# A lower bound from separate bonds, with squares for the couplings between them: one C–H σ bond and one C–O π bond of cyclopropanone with its C4–H8 bond stretched to 1.25 Å

Cyclopropanone (C₃H₄O, SMILES O=C1CC1, with its heavy atoms numbered from the left), with its C4–H8 bond stretched from 1.08 to 1.25 Å. Bond lengths in Å: O–C2 1.19. We keep 4 electrons in 4 atom-centred combinations of RHF/6-31G orbitals, and freeze the other 26. They are 1 = p(O), 2 = p(C2), 3 = sp(C4→H8), 4 = s(H8). Only the Coulomb integrals (pp|qq) are kept, and the mean field of the others is included in h.

H = Σ h_pq E_pq + ½ Σ (pq|rs) (E_pq E_rs − δ_qr E_ps), where E_pq = a†_p↑ a_q↑ + a†_p↓ a_q↓. It is defined by these rounded integrals, in units of 5 millihartree, with h_pq = h_qp and (pq|rs) = (qp|rs) = (rs|pq). Any others are zero.
h11 = −286, h22 = −254, h33 = −285, h44 = −245, h12 = −38, h13 = 3, h23 = −18, h24 = 1, h34 = −64
(11|11) = 164, (11|22) = 75, (11|33) = 39, (11|44) = 32, (22|22) = 130, (22|33) = 61, (22|44) = 43, (33|33) = 155, (33|44) = 91, (44|44) = 156

Proved bounds are rounded outwards, the gaps between them come from the printed numbers, and a number after “at most” is rounded up. Means, estimates and other approximate numbers below are rounded one at a time, so a list of them can miss its exact total in the last digit, and one that shows as zero may just be small. The bounds and gains that are used to compare choices come from unrounded coefficients, so a proof with rounded ones can differ from them. Choices that are combined are tuned again together, so their gains do not simply add.

The aim is to bound the lowest energy E of 4 electrons from below, while solving nothing larger than two orbitals. Write E12 for E_pq with p = 1 and q = 2, n1 = E11, T12 = E12 + E21, d1 = n1 (n1 − 1)/2 for double occupation, and |X|² = X†X.

## Choosing the fragments

Keep together pairs of orbitals that form bonds in the Hartree–Fock state, and give each fragment the number of electrons that it has there, rounded:
A: orbitals 1 and 2, joined by h12 = −38, with two electrons
B: orbitals 3 and 4, joined by h34 = −64, with two electrons
Solving each bond in the mean field of the rest gives occupations near m = (1.2, 0.8, 1.1, 0.9). The potential that these put on each orbital from the other fragments is (71.7, 105.8, 95.6, 72.8). Measure each fragment's excess of electrons Q, and each bond's dipole D, from them:
QA = n1 + n2 − 2, QB = n3 + n4 − 2
DA = (n1 − n2)/2 − 0.2, DB = (n3 − n4)/2 − 0.1

Then, with the mean field's double counting as the constant,
H = −170.68 + HA + HB + W + 3 T13 − 18 T23 + T24
HA = −214.3 n1 − 148.2 n2 + 164 d1 + 130 d2 + 75 n1 n2 − 38 T12
HB = −189.4 n3 − 172.2 n4 + 155 d3 + 156 d4 + 91 n3 n4 − 64 T34
W = 43.75 QA QB + 12.5 QA DB − 16.5 QB DA − 11 DA DB

## A trial state

Each bond's lowest singlet comes from a 3 × 3 matrix. With the electrons created in the order of their orbitals, up before down, the fragments' states are close to
φA = 49|20⟩ + 50|↑↓⟩ − 50|↓↑⟩ + 22|02⟩, with ⟨HA⟩ ≈ −341.53 and ⟨DA²⟩ ≈ 0.31
φB = 44|20⟩ + 50|↑↓⟩ − 50|↓↑⟩ + 35|02⟩, with ⟨HB⟩ ≈ −371.07 and ⟨DB²⟩ ≈ 0.38
From the unrounded means, their product Φ has an energy of about −883.27. Mixing in a little of what the couplings do to it, in amounts that are tuned numerically with the whole of H, gives
ψ = (1 + 0.04 DA DB − 0.03 E13 + 0.08 E23 + 0.03 E24 + 0.05 E32 − 0.04 E42) Φ
and summing exactly over its determinants shows that E ≤ −885.65.

## A first bound

Each T lies between −2 and 2, so the hops between fragments contribute at least −44. W has only cross terms, and since 2xy ≥ −x² − y², it becomes a sum of squares once enough of each Q² and D² is added. What is added is subtracted from that fragment's Hamiltonian. The amounts are tuned numerically. A Q² costs nothing so long as the fragment still prefers its own number of electrons, but a D² costs its mean value, so the tuning keeps those small.

Completing squares exactly, with the last Q eliminated, confirms that
W + 63.5 QA² + 81.5 QB² + 7.3 DA² + 5.9 DB² ≥ 0.
Subtract from each fragment's Hamiltonian all the terms that were added for it to complete squares, and also μQ, with μ = −22, which changes nothing as the Q add up to zero. Its lowest levels with each number of electrons, rounded down, are then these.

| fragment | 0 | 1 | 2 | 3 | 4 |
| --- | --- | --- | --- | --- | --- |
| A | −298.30 | −318.29 | −343.83 | −331.08 | −341.30 |
| B | −370.06 | −350.34 | −373.33 | −330.50 | −330.26 |

Adding the lowest of each gives E ≥ −170.68 − 44 − 343.83 − 373.33 = −931.84.

The lower bound is at most 46.19 below the upper bound. Evaluating each nonnegative part in ψ shows where that slack lies.

| part | slack |
| --- | --- |
| the bound on the hops | 39.69 |
| the quadratic form | 5.75 |
| fragment A, above its lowest level | 0.30 |
| fragment B, above its lowest level | 0.44 |
| rounding of the total and of the rows above | 0.01 |

## What to improve

The couplings lower the energy from Φ to ψ by only about 2.38, as they act at second order, while this bound pays for them at first order. The cure is to use squares whose large part gives zero on Φ.

For the hops, it may help to use each bond's bonding and antibonding orbitals, which are nearly full and nearly empty unless the bond is stretched. Name them after the bond, with a star for antibonding. Before normalizing, simple ones are
A = (4, 3) and A* = (3, −4) on orbitals 1 and 2, with ⟨nA*⟩ ≈ 0.07 in φA
B = (1, 1) and B* = (1, −1) on orbitals 3 and 4, with ⟨nB*⟩ ≈ 0.03 in φB
Between the normalized orbitals, the hops are
−(39/√50) T(A, B) − (45/√50) T(A, B*) + (77/√50) T(A*, B) + (85/√50) T(A*, B*)

With the best coefficients, better squares would gain this much (computed, not proved).

| better squares for | gain |
| --- | --- |
| the hops as they stand | 29.96 |
| the hops in terms of bonding and antibonding orbitals | 36.02 |
| the dipoles | 4.03 |

Combined with the dipoles, the two ways of treating the hops would gain about 37.12 and 41.60 in all, when tuned together. Treat the hops in terms of bonding and antibonding orbitals and the dipoles.

Besides rounding, two things can make a proof fall short: its tuning leaves safety margins, and it doesn't split a coupling between two fragments if either unrounded part would be under a fifth of it.

## Squares for the hops that Pauli's principle blocks

A hop τ T between two nearly full orbitals p and q can hardly act. Summing over spin, |α a_p† − τ a_q†|²/α = τ T_pq + α (2 − n_p) + (τ²/α)(2 − n_q), in which both new terms nearly vanish on Φ. Between two nearly empty orbitals, use |α a_p + τ a_q|²/α in the same way. With α tuned, and rounding up,
−(39/√50) T(A, B) + 4.59(2 − nA) + 6.63(2 − nB) ≥ 0
(85/√50) T(A*, B*) + 8.61 nA* + 16.8 nB* ≥ 0

## Squares for the charge transfer

Let [Q > 0] and [Q < 0] project on too many and too few electrons in the fragment of orbital p. Removing an electron from p either starts from Q > 0 or ends at Q < 0, so, summing over spin,
|α a_p [Q > 0] + τ a_q|²/α + |α′ a_p† [Q < 0] − τ a_q†|²/α′ = τ T_pq + α n_p [Q > 0] + (τ²/α) n_q + α′ (2 − n_p) [Q < 0] + (τ²/α′)(2 − n_q).
The terms with α and α′ act only on ionized fragments, whose levels have room to come down. A hop's coefficient can be split into a part τ for each of its ends, to use the room in both fragments. With tuned values, and rounding up,
−(32/√50) T(A, B*) + 5.47 nA [QA > 0] + 3.75 nB* + 53(2 − nA) [QA < 0] + 0.39(2 − nB*) ≥ 0
−(13/√50) T(A, B*) + 23 nB* [QB > 0] + 0.15 nA + 2.8(2 − nB*) [QB < 0] + 1.21(2 − nA) ≥ 0
(44/√50) T(A*, B) + 50 nA* [QA > 0] + 0.78 nB + 13(2 − nA*) [QA < 0] + 2.98(2 − nB) ≥ 0
(33/√50) T(A*, B) + 11 nB [QB > 0] + 1.98 nA* + 39(2 − nB) [QB < 0] + 0.56(2 − nA*) ≥ 0

## Squares for the dispersion

Give half of each product of two dipoles to each of its bonds. The terms of W with a dipole are then Σ D V, where the fields are
VA = −16.5 QB − 5.5 DB
VB = 12.5 QA − 5.5 DA
D doesn't vanish on a bond's state φ, but the anti-Hermitian current E_pq − E_qp excites φ in nearly the same way. So R = D + y (E_pq − E_qp) nearly annihilates it, when y minimizes the length of Rφ:
RA = DA − 0.33(E12 − E21), with ⟨|RA|²⟩ ≈ 0.011 in φA
RB = DB − 0.39(E34 − E43), with ⟨|RB|²⟩ ≈ 0.001 in φB
The current drops out of the cross term of the square w |R + V/2w|² = w |R|² + D V + V²/4w, because it commutes with V. That replaces D V by −V²/4w, a polarization energy, and subtracts w |R|² from the bond's Hamiltonian. So w can grow until that brings one of the bond's other levels down to φ. Tuning all the coefficients together gives w = 20.6 for A and w = 37.6 for B. What is left of W is its terms with two Q, which we call W′.

## The improved bound

Completing squares exactly, with the last Q eliminated, confirms that
W′ − VA²/82.4 − VB²/150.4 + 0.1 QA² + 52.7 QB² + 0.4 DA² + 0.8 DB² ≥ 0.
Subtract from each fragment's Hamiltonian all the terms that were added for it to complete squares, and also μQ, with μ = −18, which changes nothing as the Q add up to zero. Its lowest levels with each number of electrons, rounded down, are then these.

| fragment | 0 | 1 | 2 | 3 | 4 |
| --- | --- | --- | --- | --- | --- |
| A | −181.96 | −343.12 | −344.70 | −343.81 | −228.66 |
| B | −350.79 | −372.98 | −375.01 | −372.62 | −334.05 |

Adding the lowest of each gives E ≥ −170.68 − 344.7 − 375.01 = −890.39.

The lower bound is at most 4.74 below the upper bound. Evaluating each nonnegative part in ψ shows where that slack lies.

| part | slack |
| --- | --- |
| the squares for T(A, B) | 0.64 |
| the squares for T(A, B*) | 0.76 |
| the squares for T(A*, B) | 0.88 |
| the squares for T(A*, B*) | 0.98 |
| the square with RA | 0.34 |
| the square with RB | 0.06 |
| the quadratic form | 0.29 |
| fragment A, above its lowest level | 0.40 |
| fragment B, above its lowest level | 0.40 |
| rounding of the total and of the rows above | −0.01 |

## Result

So −890.39 ≤ E ≤ −885.65 is proved for this Hamiltonian. The window is 4.74 wide (about 24 millihartree). Diagonalizing in floating point gives E ≈ −885.72, which isn't part of the proof.